A massless particle in a potential that changes its power: local-energy bounds for a nonlocal operator

In the continuum in three dimensions (ħ = c = 1), H = |p| + V(r), where |p| = √(−∇²) and V = 30(1 + r²)^(3/4). Bound the lowest level E for ℓ = 0, ℓ = 1 and ℓ = 3. Gaps are relative to the kinetic energy.

Bounds are rounded outwards (lower ones down, upper ones up). Gaps come from the printed numbers.

Dividing out r^ℓ turns each sector into the radial problem in D = 3 + 2ℓ dimensions. The kernel of |p| is negative off the diagonal, so Barta's inequality survives: E ≥ inf L, with L = V + (|p|ψ)/ψ, for any positive ψ. Take ψ = z^h Q(z), with z = a²/(a² + r²), h = (D + 1)/2 and a polynomial Q. Since z^h is the Poisson kernel, |p| acts on it by a derivative in a, and further derivatives give |p|z^(h+j) = z^h Tⱼ(z)/a, with T₀ = 2hz − 1 and Tⱼ₊₁ = Tⱼ + [Tⱼ/2 − (1 − z)(hTⱼ + zTⱼ′)]/(h + j). For each number of terms, a is chosen anew and linear programs choose Q, which is rounded to integers, and interval arithmetic proves each infimum. The tables show L at a few radii, the Ritz upper bound from the same functions, and the gap between the two bounds.

For ℓ = 0, D = 3, and the recursion starts with T₀ = −1 + 4z, T₁ = −1/4 − 2z + 6z², T₂ = −1/8 − z/2 − 3z² + 8z³ and T₃ = −5/64 − z/4 − 3z²/4 − 4z³ + 10z⁴.
- a = 0.4 and Q = 1 give L = V + (−5 + 20z)/2 ≥ 35.86, tightest at r ≈ 0.33. This ψ has ⟨|p|⟩ = 15/4 and ⟨V⟩ ≈ 33.413.
- a = 0.6 and Q = 1 + 3097z give L = V + (−15505 − 123800z + 371640z²)/(12Q) ≥ 36.08, tightest at r ≈ 0.23.
- a = 0.8 and Q = 17 − 64z + 68z² give L = V + (−95 + 1620z − 5880z² + 5440z³)/(8Q) ≥ 36.454, tightest at r ≈ 0.14.
- a = 0.8 and Q = 11 − 35z + 3z² + 72z³ give L = V + (−165 + 1890z − 5460z² − 5280z³ + 14400z⁴)/(16Q) ≥ 36.508, tightest at r ≈ 0.30.
terms | L(0.06) | L(0.15) | L(0.3) | L(0.8) | L(1.5) | lower | upper | gap | lower bound's time
1 | 37.36 | 36.77 | 35.90 | 42.98 | 70.78 | 35.86 | 37.163 | 30% | 7 ms
2 | 36.23 | 36.14 | 36.15 | 42.59 | 67.65 | 36.08 | 36.675 | 14% | 90 ms
3 | 36.457 | 36.455 | 36.483 | 38.789 | 73.32 | 36.454 | 36.642 | 4.3% | 0.1 s
4 | 36.591 | 36.555 | 36.508 | 36.842 | 72.06 | 36.508 | 36.5564 | 1.1% | 0.2 s
With up to eight terms Ritz reaches 36.5557, which leaves a gap of 1.1% of the kinetic energy, itself about 4.34.

For ℓ = 1, D = 5, and the recursion starts with T₀ = −1 + 6z, T₁ = −1/6 − 2z + 8z², T₂ = −1/16 − 3z/8 − 3z² + 10z³ and T₃ = −1/32 − 3z/20 − 3z²/5 − 4z³ + 12z⁴.
- a = 0.5 and Q = 1 give L = V + (−2 + 12z) ≥ 38.76, tightest at r ≈ 0.35. This ψ has ⟨|p|⟩ = 5 and ⟨V⟩ ≈ 35.33504.
- a = 0.6 and Q = 1 + 3416z give L = V + (−8555 − 102390z + 409920z²)/(9Q) ≥ 38.95, tightest at r ≈ 0.34.
- a = 0.8 and Q = 18 − 72z + 79z² give L = V + (−875 + 17790z − 65040z² + 63200z³)/(64Q) ≥ 39.329, tightest at r ≈ 0.30 and 0.67.
- a = 0.8 and Q = 11 − 42z + 33z² + 27z³ give L = V + (−1105 + 21372z − 72192z² + 35520z³ + 51840z⁴)/(128Q) ≥ 39.351, tightest at r ≈ 0.35.
- a = 1 and Q = 259 − 1904z + 4852z² − 3938z³ − 2366z⁴ + 4091z⁵ give L ≥ 39.4057, tightest at r ≈ 0.33.
terms | L(0.08) | L(0.2) | L(0.4) | L(0.8) | L(2) | lower | upper | gap | lower bound's time
1 | 39.84 | 39.24 | 38.85 | 44.85 | 99.02 | 38.76 | 40.336 | 25% | 8 ms
2 | 39.63 | 39.25 | 39.03 | 44.17 | 94.73 | 38.95 | 39.484 | 8.6% | 0.1 s
3 | 39.408 | 39.356 | 39.363 | 40.441 | 101.14 | 39.329 | 39.4994 | 2.7% | 0.2 s
4 | 39.522 | 39.428 | 39.361 | 39.693 | 101.08 | 39.351 | 39.4143 | 1.0% | 0.2 s
6 | 39.4299 | 39.4146 | 39.4082 | 39.612 | 101.45 | 39.4057 | 39.41307 | 0.12% | 0.5 s
With up to eight terms Ritz reaches 39.41299, which leaves a gap of 0.12% of the kinetic energy, itself about 6.23.

For ℓ = 3, D = 9, and the recursion starts with T₀ = −1 + 10z, T₁ = −1/10 − 2z + 12z² and T₂ = −1/40 − z/4 − 3z² + 14z³.
- a = 0.5 and Q = 1 give L = V + (−2 + 20z) ≥ 43.45, tightest at r ≈ 0.48. This ψ has ⟨|p|⟩ = 9 and ⟨V⟩ ≈ 35.399.
- a = 0.6 and Q = 1 + 3986z give L = V + (−666 − 13270z + 79720z²)/Q ≥ 43.63, tightest at r ≈ 0.48.
- a = 0.8 and Q = 7 − 32z + 39z² give L = V + (−191 + 4970z − 20040z² + 21840z³)/(32Q) ≥ 44.034, tightest at r ≈ 0.45.
- With four terms the search removed under 15% of the error, so no bound is listed.
terms | L(0.08) | L(0.25) | L(0.5) | L(1.2) | L(2.5) | lower | upper | gap | lower bound's time
1 | 47.64 | 45.40 | 43.47 | 59.53 | 131.32 | 43.45 | 44.399 | 10% | 9 ms
2 | 46.29 | 44.91 | 43.65 | 58.40 | 127.27 | 43.63 | 44.169 | 5.8% | 0.1 s
3 | 44.634 | 44.298 | 44.048 | 61.42 | 133.37 | 44.034 | 44.1577 | 1.3% | 0.2 s
With up to eight terms Ritz reaches 44.1134, which leaves a gap of 0.85% of the kinetic energy, itself about 9.31.

The step from ℓ = 0 to ℓ = 1 is between 2.850 and 2.905.